Order of two Bloch levels at k = (0, 1, 0) in a base-centred orthorhombic lattice with space group Amm2

A particle in the infinite continuum has H = −∇² + V, with

V = 0.6 C₁ − 0.4 C₂ + 0.5 C₃ + 0.6 C₄
C₁ = cos x
C₂ = cos y cos z
C₃ = cos y sin z
C₄ = cos x cos y sin z

The coordinates are the phases bᵢ·r of the conventional cell's reciprocal basis, so ∇² = ∂x² + 1.5∂y² + 2∂z², with energies in units of ħ²b₁²/2m. Reciprocal vectors G = (h, j, l) have integer entries with j + l even, and |G|² = h² + 1.5j² + 2l².

At Bloch vector k = (0, 1, 0), sector A is even under (x, y, z) → (−x, y, z) and (−x, −y, z). Sector B is even under (−x, y, z), and odd under (x, −y, z). Bound their lowest levels, E_A and E_B, and Δ = E_B − E_A.

Bounds are rounded outwards (lower ones down, upper ones up). Percentages and bounds on Δ come from the printed numbers.

Term by term V ≥ −(0.6×1 + 0.4×1 + 0.5×1 + 0.6×1) = −2.1, and subdividing the cell proves V ≥ v = −1.02.

Sector A has symmetrized waves of kinetic energy 1.5, 2, 2, …, of which 13 are needed.

function | kinetic energy t | mean square
f₁ = cos y | 1.5 | 1/2
f₂ = cos z | 2 | 1/2
f₃ = sin z | 2 | 1/2
f₄ = cos x cos y | 2.5 | 1/4
f₅ = cos x cos z | 3 | 1/4
f₆ = cos x sin z | 3 | 1/4
f₇ = cos 2x cos y | 5.5 | 1/4
f₈ = cos 2x sin z | 6 | 1/4
f₉ = cos 2y cos z | 8 | 1/4
f₁₀ = cos 2y sin z | 8 | 1/4
f₁₁ = cos x cos 2y cos z | 9 | 1/8
f₁₂ = cos x cos 2y sin z | 9 | 1/8
f₁₃ = cos 2x cos 2y sin z | 12 | 1/8

C₁f₁ = f₄
C₂f₁ = (1/2) f₂ + (1/2) f₉
C₃f₁ = (1/2) f₃ + (1/2) f₁₀
C₄f₁ = (1/2) f₆ + (1/2) f₁₂
Vf₁ = −0.2 f₂ + 0.25 f₃ + 0.6 f₄ + 0.3 f₆ − 0.2 f₉ + 0.25 f₁₀ + 0.3 f₁₂
C₁f₄ = (1/2) f₁ + (1/2) f₇
C₂f₄ = (1/2) f₅ + (1/2) f₁₁
C₃f₄ = (1/2) f₆ + (1/2) f₁₂
C₄f₄ = (1/4) f₃ + (1/4) f₈ + (1/4) f₁₀ + (1/4) f₁₃
Vf₄ = 0.3 f₁ + 0.15 f₃ − 0.2 f₅ + 0.25 f₆ + 0.3 f₇ + 0.15 f₈ + 0.15 f₁₀ − 0.2 f₁₁ + 0.25 f₁₂ + 0.15 f₁₃

So f₁ has energy θ = 1.5, and squared couplings (after normalization) w₂ = 0.2² = 0.04, w₃ = 0.25² = 0.0625, w₄ = 0.6²/2 = 0.18, w₆ = 0.3²/2 = 0.045, w₉ = 0.2²/2 = 0.02, w₁₀ = 0.25²/2 = 0.03125 and w₁₂ = 0.3²/4 = 0.0225. Orthogonal to f₁ and f₄, H ≥ t + v ≥ 2 − 1.02 = 0.98. So E = 0.817 is a lower bound if the Schur complement of H − E on f₁ and f₄ is nonnegative. Each other function lowers that by at most the product of its couplings over t + v − E, which leaves 1/2 × [[a, b], [b, c]], with
a = 0.683 − 0.1025/0.163 − 0.045/1.163 − 0.05125/6.163 − 0.0225/7.163 ≥ 0.004
c = 0.8415 − 0.0225/0.163 − 0.05125/1.163 − 0.045/3.663 − 0.01125/4.163 − 0.01125/6.163 − 0.025625/7.163 − 0.005625/10.163 ≥ 0.6384
|b| = |0.3 − 0.0375/0.163 − 0.0375/1.163 − 0.01875/6.163 − 0.01875/7.163| ≤ 0.0321
As a > 0 and ac ≥ b², E_A ≥ 0.817. From above, f₁ + u f₄ has energy (1.5 + 0.6 u + 1.25 u²)/(1 + 0.5 u²), and u = −0.52 gives E_A ≤ 1.345.

Sector B starts at t = 1.5, 2.5, 5.5, …, of which eight are needed.

function | t | mean square
g₁ = sin y | 1.5 | 1/2
g₂ = cos x sin y | 2.5 | 1/4
g₃ = cos 2x sin y | 5.5 | 1/4
g₄ = sin 2y sin z | 8 | 1/4
g₅ = sin 2y cos z | 8 | 1/4
g₆ = cos x sin 2y sin z | 9 | 1/8
g₇ = cos x sin 2y cos z | 9 | 1/8
g₈ = cos 2x sin 2y sin z | 12 | 1/8

C₁g₁ = g₂
C₂g₁ = (1/2) g₅
C₃g₁ = (1/2) g₄
C₄g₁ = (1/2) g₆
Vg₁ = 0.6 g₂ + 0.25 g₄ − 0.2 g₅ + 0.3 g₆
C₁g₂ = (1/2) g₁ + (1/2) g₃
C₂g₂ = (1/2) g₇
C₃g₂ = (1/2) g₆
C₄g₂ = (1/4) g₄ + (1/4) g₈
Vg₂ = 0.3 g₁ + 0.3 g₃ + 0.15 g₄ + 0.25 g₆ − 0.2 g₇ + 0.15 g₈

Here θ = 1.5, and w₂ = 0.6²/2 = 0.18, w₄ = 0.25²/2 = 0.03125, w₅ = 0.2²/2 = 0.02 and w₆ = 0.3²/4 = 0.0225. Keeping g₁ and g₂, with E = 1.333 below 5.5 − 1.02:
a = 0.167 − 0.05125/5.647 − 0.0225/6.647 ≥ 0.1545
c = 0.5835 − 0.045/3.147 − 0.01125/5.647 − 0.025625/6.647 − 0.005625/9.647 ≥ 0.5627
|b| = |0.3 − 0.01875/5.647 − 0.01875/6.647| ≤ 0.2939
As a > 0 and ac ≥ b², E_B ≥ 1.333. From above, g₁ + u g₂ has energy (1.5 + 0.6 u + 1.25 u²)/(1 + 0.5 u²), and u = −0.52 gives E_B ≤ 1.345.

So far −0.012 ≤ Δ ≤ 0.528, which leaves the order open. Now let P project on a sector's n functions of least kinetic energy, listed above or not. Ritz's upper bound ignores the rest. Schur's lower bound keeps the couplings to them, but lowers V to −1.02 among them. Aronszajn's lowers W = V + 1.02 ≥ 0 to WP(PWP)⁻¹PW, and also bounds the second level, which Temple's inequality needs.

sector | n | Ritz (upper) | Schur | Aronszajn | Temple | (upper − best lower)/splitting | time
A | 1 | 1.50 | 0.75 | 0.89 | no bound | 585% | 5 ms
A | 3 | 1.35 | 1.00 | 1.10 | 0.56 | 240% | 5 ms
A | 7 | 1.2385 | 1.2302 | 1.2304 | 1.1516 | 7.8% | 5 ms
A | 18 | 1.23154 | 1.23141 | 1.23142 | 1.22952 | 0.12% | 6 ms
A | 40 | 1.2314304 | 1.2314292 | 1.2314292 | 1.2313891 | 0.0012% | 8 ms
B | 1 | 1.50 | 1.05 | 1.14 | 0.98 | 345% | 5 ms
B | 3 | 1.3417 | 1.3347 | 1.3348 | 1.3095 | 6.6% | 4 ms
B | 7 | 1.33592 | 1.33576 | 1.33576 | 1.33476 | 0.15% | 5 ms
B | 17 | 1.3357801 | 1.3357770 | 1.3357770 | 1.3357404 | 0.0030% | 6 ms
B | 39 | 1.33577725 | 1.33577723 | 1.33577723 | 1.33577713 | 1.9×10⁻⁵% | 8 ms

Hence 0.10434683 ≤ Δ ≤ 0.10434805, and A is lower. The table's percentages take the splitting as 0.10434744. Among all the levels at this k (uncertified), E_A is band 1 and E_B is band 2.

First-order perturbation theory gives Δ = 0, missing the splitting. Second order gives 1.5 − 0.1025/0.5 − 0.18/1 − 0.045/1.5 − 0.05125/6.5 − 0.0225/7.5 ≈ 1.074 for A, which is provably too low, by about 151% of |Δ|. For B it gives 1.5 − 0.18/1 − 0.05125/6.5 − 0.0225/7.5 ≈ 1.309, which is provably too low, by about 26% of |Δ|.

Against E_B ≈ 1.3357772, at n = 7 the Ritz value, 1.3359138, is 0.0001366 too high and the Schur bound, 1.3357629, is 0.0000143 too low. The omitted part of the state has mean kinetic energy 12 and mean potential −0.03 (uncertified), where the bound assumes −1.02. Giving every omitted function the least of their kinetic energies, 9.5, makes the Schur bound 1.3357085, which multiplies its error by 4.8. Using the floor −2.1 instead makes the Schur bound 1.3357438, which multiplies its error by 2.3.